Partition function of an Ising spin glass on a random cubic graph

Spins σ = ±1 on sites a to j have H = −ΣJσσ′ over 15 bonds.
J = 1: ag, ci, de, fg, fi
J = −1: ah, bf, dh, eg
J = 3: ab, bc, ej, hj
J = −3: cj, di
Bound ln Z at kT = 3.

Bounds are rounded outwards (lower ones down, upper ones up), and the gaps between them come from the printed numbers.

As a trial state, keep only the tree ab, bc, cj, di, eg, ej, fg, fi, hj. Correlations multiply along it, with t₁ = tanh(1/3) = 0.3215 and t₃ = tanh(1) = 0.7616, so the other bonds' J⟨σσ⟩ are: ag via bcje, t₁t₃⁴; ah via bcj, t₃⁴; bf via cjeg, −t₁²t₃³; ci via jegf, t₁³t₃²; de via ifg, t₁³t₃; dh via ifgej, −t₁³t₃³. Gibbs–Bogoliubov adds (t₁³t₃ + t₃⁴ + t₁³t₃² − t₁²t₃³ + t₁t₃⁴ − t₁³t₃³)/T to 10 ln 2 + 6 ln cosh(1) + 3 ln cosh(1/3), so ln Z ≥ 9.840. Retuning the tree's correlations gives 9.880, with eg moving most, to −0.44.

If a random tree contains each bond with probability ρ, then H is the mean of tree models with couplings J/ρ, and convexity bounds ln Z from above. With the two trees
ab, bc, bf, cj, de, dh, eg, ej, fi
ab, ag, ah, ci, cj, di, ej, fg, hj
equally likely, ln Z ≤ 10 ln 2 + 3 ln cosh(1) + (9/2) ln cosh(2/3) + (3/2) ln cosh(2) ≤ 11.154. Weighting all spanning trees by Π|J| makes ρ = |J| times the effective resistance: it runs from about 0.44 on ci to about 0.80 on di. The unrounded values give 11.044.

Any n sites can hold Σρ ≤ n − 1, and within that limit the best ρ evens out |J|/ρ. Taking the densest part each time, and then contracting it, gives the bonds among a, b, c, h, j, with Σ|J| = 13 for four tree bonds; then ci, de, dh, di, ej, with Σ|J| = 9 for three tree bonds; then ag, bf, eg, fg, fi, with Σ|J| = 5 for two tree bonds. So ln Z ≤ 10 ln 2 + 4 ln cosh(13/12) + 3 ln cosh(1) + 2 ln cosh(5/6) ≤ 10.854, whatever the signs.

Splitting Z by the relative signs of some spins merges them into one, which feels the sum of their fields. Each line bounds one branch's ln Z with its own best ρ, after any constant ΣJσσ′/T among the merged spins.
e = h: field −a − g + 6j; 9 ln 2 + ln cosh(2) + 3 ln cosh(10/9) + ln cosh(1) + 3 ln cosh(2/3) ≤ 10.183
e = −h: field a + 2d − g; 9 ln 2 + 4 ln cosh(1) + 4 ln cosh(3/4) ≤ 9.007
e = h = g: field f + 6j; −1/3 + 8 ln 2 + ln cosh(2) + 4 ln cosh(1) + 2 ln cosh(2/3) ≤ 8.687
e = h = −g: field −2a − f + 6j; 1/3 + 8 ln 2 + ln cosh(2) + 3 ln cosh(11/9) + ln cosh(1) + 2 ln cosh(2/3) ≤ 9.890
e = −h = g: field 2a + 2d + f; −1/3 + 8 ln 2 + 4 ln cosh(1) + 3 ln cosh(8/9) ≤ 8.003
e = −h = −g: field 2d − f; 1/3 + 8 ln 2 + 4 ln cosh(1) + 3 ln cosh(2/3) ≤ 8.237
e = h = g = b: field 3a + 3c + 6j; −1/3 + 7 ln 2 + 2 ln cosh(2) + 2 ln cosh(1) + 2 ln cosh(1/3) ≤ 8.146
e = h = g = −b: field −3a − 3c + 2f + 6j; −1/3 + 7 ln 2 + 2 ln cosh(2) + 2 ln cosh(1) + 2 ln cosh(2/3) ≤ 8.452
e = h = −g = b: field a + 3c − 2f + 6j; 1/3 + 7 ln 2 + 2 ln cosh(2) + ln cosh(1) + 2 ln cosh(2/3) + ln cosh(1/3) ≤ 8.739
e = h = −g = −b: field −5a − 3c + 6j; 1/3 + 7 ln 2 + 2 ln cosh(2) + ln cosh(5/3) + ln cosh(1) + 2 ln cosh(1/3) ≤ 9.387
e = −h = g = b: field 5a + 3c + 2d; −1/3 + 7 ln 2 + ln cosh(5/3) + 4 ln cosh(1) + ln cosh(1/3) ≤ 7.317
e = −h = g = −b: field −a − 3c + 2d + 2f; −1/3 + 7 ln 2 + 5 ln cosh(1) + ln cosh(1/3) ≤ 6.743
e = −h = −g = b: field 3a + 3c + 2d − 2f; 1/3 + 7 ln 2 + 6 ln cosh(1) ≤ 7.789
e = −h = −g = −b: field −3a − 3c + 2d; 1/3 + 7 ln 2 + 5 ln cosh(1) + ln cosh(1/3) ≤ 7.409
The table sums Z over these branches and those of further splits, giving each its own retuned tree for the lower bound. The spins are picked greedily for the upper bound, in an untimed search. Gaps are relative to ln Z − 10 ln 2, which by enumeration is 3.117.
spins merged | ln Z ≥ | ln Z ≤ | gap | time
eh | 9.930 | 10.452 | 17% | 0.08 s
ehg | 9.980 | 10.387 | 13% | 0.1 s
ehgb | 10.027 | 10.396 | 12% | 0.2 s
ehgbj | 10.036 | 10.132 | 3.1% | 0.2 s
ehgbji | 10.047 | 10.048 | 0.032% | 0.04 s

Of three rings of 4 bonds, all are frustrated; of six rings of 5 bonds, agedh and cidhj are frustrated. Enumeration gives the levels −23 (×2), −21 (×4), −19 (×6), −17 (×8), … and ln Z = 10.048. Bethe's choice ρ = 1 gives 10.025, which the bounds already show to be too low. At other temperatures, without branching, ln Z is bounded as follows.
T | tree ≥ | exact | reweighted ≤
12 | 7.12 | 7.15 | 7.22
6 | 7.70 | 7.78 | 8.03
3/2 | 16.57 | 16.65 | 18.87
3/4 | 31.49 | 31.50 | 36.70